Charge transfer with three strictly correlated electrons on 6 sites of a triangular lattice

A finite lattice model has three electrons, at most one per site. Along two unit vectors at 60°, the sites are A (2,0), B (3,0), C (1,1), D (2,1), E (0,2), F (1,2):

    A B
   C D
  E F

The gate-screened pair energy 200(1/r − 1/√(r² + 36)) is rounded to w = 167, 83, 68, 45 at squared distances r² = 1, 3, 4, 7. For 0 ≤ x ≤ 0.6 the mean occupations are ρ = A 0.6 − x, B 0.5, C 0.3 + x, D 1 − x, E 0.2 + x, F 0.4. A plan is a mixture of configurations (lists of occupied sites) with these means, and V(x) is the least mean repulsion of any plan.

The pair energies are
    B   C   D   E   F
A 167 167 167  68  83
B      83 167  45  68
C         167 167 167
D              83 167
E                 167

Lower bounds. For a potential u on the sites, let c be the least of repulsion minus summed u over the 20 configurations. Averaging over a plan gives V(x) ≥ c + Σ u_i ρ_i(x), a line of slope u_C + u_E − u_A − u_D. Each u below is optimal at the stated x, and a configuration that attains c is in brackets.
1. At x = 0, u = (206, 183, 122, 282, 0, 99) has c = 501 − 671 = −170 (ABD) and Σuρ = 573.3 − 366x, so V ≥ 403.3 − 366x.
2. At x = 0.6, u = (38, 0, 221, 122, 183, 206) has c = 318 − 427 = −109 (AEF) and Σuρ = 330.1 + 244x, so V ≥ 221.1 + 244x.
3. Lines 1 and 2 cross at x ≈ 0.30, where u = (23, 0, 122, 183, 0, 84) has c = 318 − 206 = 112 (ADE) and Σuρ = 267 − 84x, so V ≥ 379 − 84x.
4. Lines 1 and 3 cross at x ≈ 0.09, where u = (122, 99, 122, 198, 0, 99) has c = 318 − 320 = −2 (ABF) and Σuρ = 396.9 − 198x, so V ≥ 394.9 − 198x.
5. Lines 2 and 3 cross at x ≈ 0.48, where u = (23, 0, 122, 122, 84, 107) has c = 318 − 229 = 89 (ADE) and Σuρ = 232 + 61x, so V ≥ 321 + 61x.
6. Lines 3 and 4 cross at x ≈ 0.14, where u = (38, 15, 122, 198, 0, 99) has c = 318 − 236 = 82 (ADE) and Σuρ = 304.5 − 114x, so V ≥ 386.5 − 114x.
7. Lines 2 and 5 cross at x ≈ 0.55, where u = (38, 0, 137, 122, 99, 122) has c = 318 − 259 = 59 (ADE) and Σuρ = 254.5 + 76x, so V ≥ 313.5 + 76x.

Upper bounds. At both ends, and wherever the highest line changes, a plan attains it:
x = 0: 0.4 ADF + 0.3 BCD + 0.1 ABD + 0.1 ADE + 0.1 BDE costs 0.4·417 + 0.3·417 + 0.1·501 + 0.1·318 + 0.1·295 = 403.3.
Lines 1 and 4, x = 8.4/168 = 0.05: 0.35 ADF + 0.35 BCD + 0.15 ADE + 0.1 BDE + 0.05 ABF costs 0.35·417 + 0.35·417 + 0.15·318 + 0.1·295 + 0.05·318 = 385.
Lines 4 and 6, x = 8.4/84 = 0.1: 0.3 ADF + 0.3 BCD + 0.2 ADE + 0.1 BCF + 0.1 BDE costs 0.3·417 + 0.3·417 + 0.2·318 + 0.1·318 + 0.1·295 = 375.1.
Lines 6 and 3, x = 7.5/30 = 0.25: 0.35 ADE + 0.25 BCF + 0.15 BCD + 0.15 CDF + 0.1 BDE costs 0.35·318 + 0.25·318 + 0.15·417 + 0.15·501 + 0.1·295 = 358.
Lines 3 and 5, x = 58/145 = 0.4: 0.4 BCF + 0.3 CDE + 0.2 ADE + 0.1 BDE costs 0.4·318 + 0.3·417 + 0.2·318 + 0.1·295 = 345.4.
Lines 5 and 7, x = 7.5/15 = 0.5: 0.4 CDE + 0.3 BCF + 0.1 ADE + 0.1 BCE + 0.1 BEF costs 0.4·417 + 0.3·318 + 0.1·318 + 0.1·295 + 0.1·280 = 351.5.
Lines 7 and 2, x = 92.4/168 = 0.55: 0.45 CDE + 0.25 BCF + 0.15 BCE + 0.1 BEF + 0.05 AEF costs 0.45·417 + 0.25·318 + 0.15·295 + 0.1·280 + 0.05·318 = 355.3.
x = 0.6: 0.4 CDE + 0.2 BCE + 0.2 BCF + 0.1 BEF + 0.1 CEF costs 0.4·417 + 0.2·295 + 0.2·318 + 0.1·280 + 0.1·501 = 367.5.
Mixing neighbouring plans attains it in between, so V is exact throughout. Its greatest sag below its end-to-end chord is 34.03, and relative to that the largest gap was 176% with 2 lines, 35% with 3 or 4, 9.7% with 5 and 2.0% with 6.

At a kink two potentials are optimal, so their difference stops a combination of counts n from fluctuating:
x | slope | in every optimal plan
0.05 | −366 → −198 | n(CEF) = 1
0.1 | −198 → −114 | n(AB) = 1
0.25 | −114 → −84 | n(CE) = 1
0.4 | −84 → 61 | 84n(E) + 23n(F) − 61n(D) = 23, and also n(DF) = 1
0.5 | 61 → 76 | n(BD) = 1
0.55 | 76 → 244 | n(CEF) = 2
For any bias b between −366 and −198, V(x) − bx is least at x = 0.05.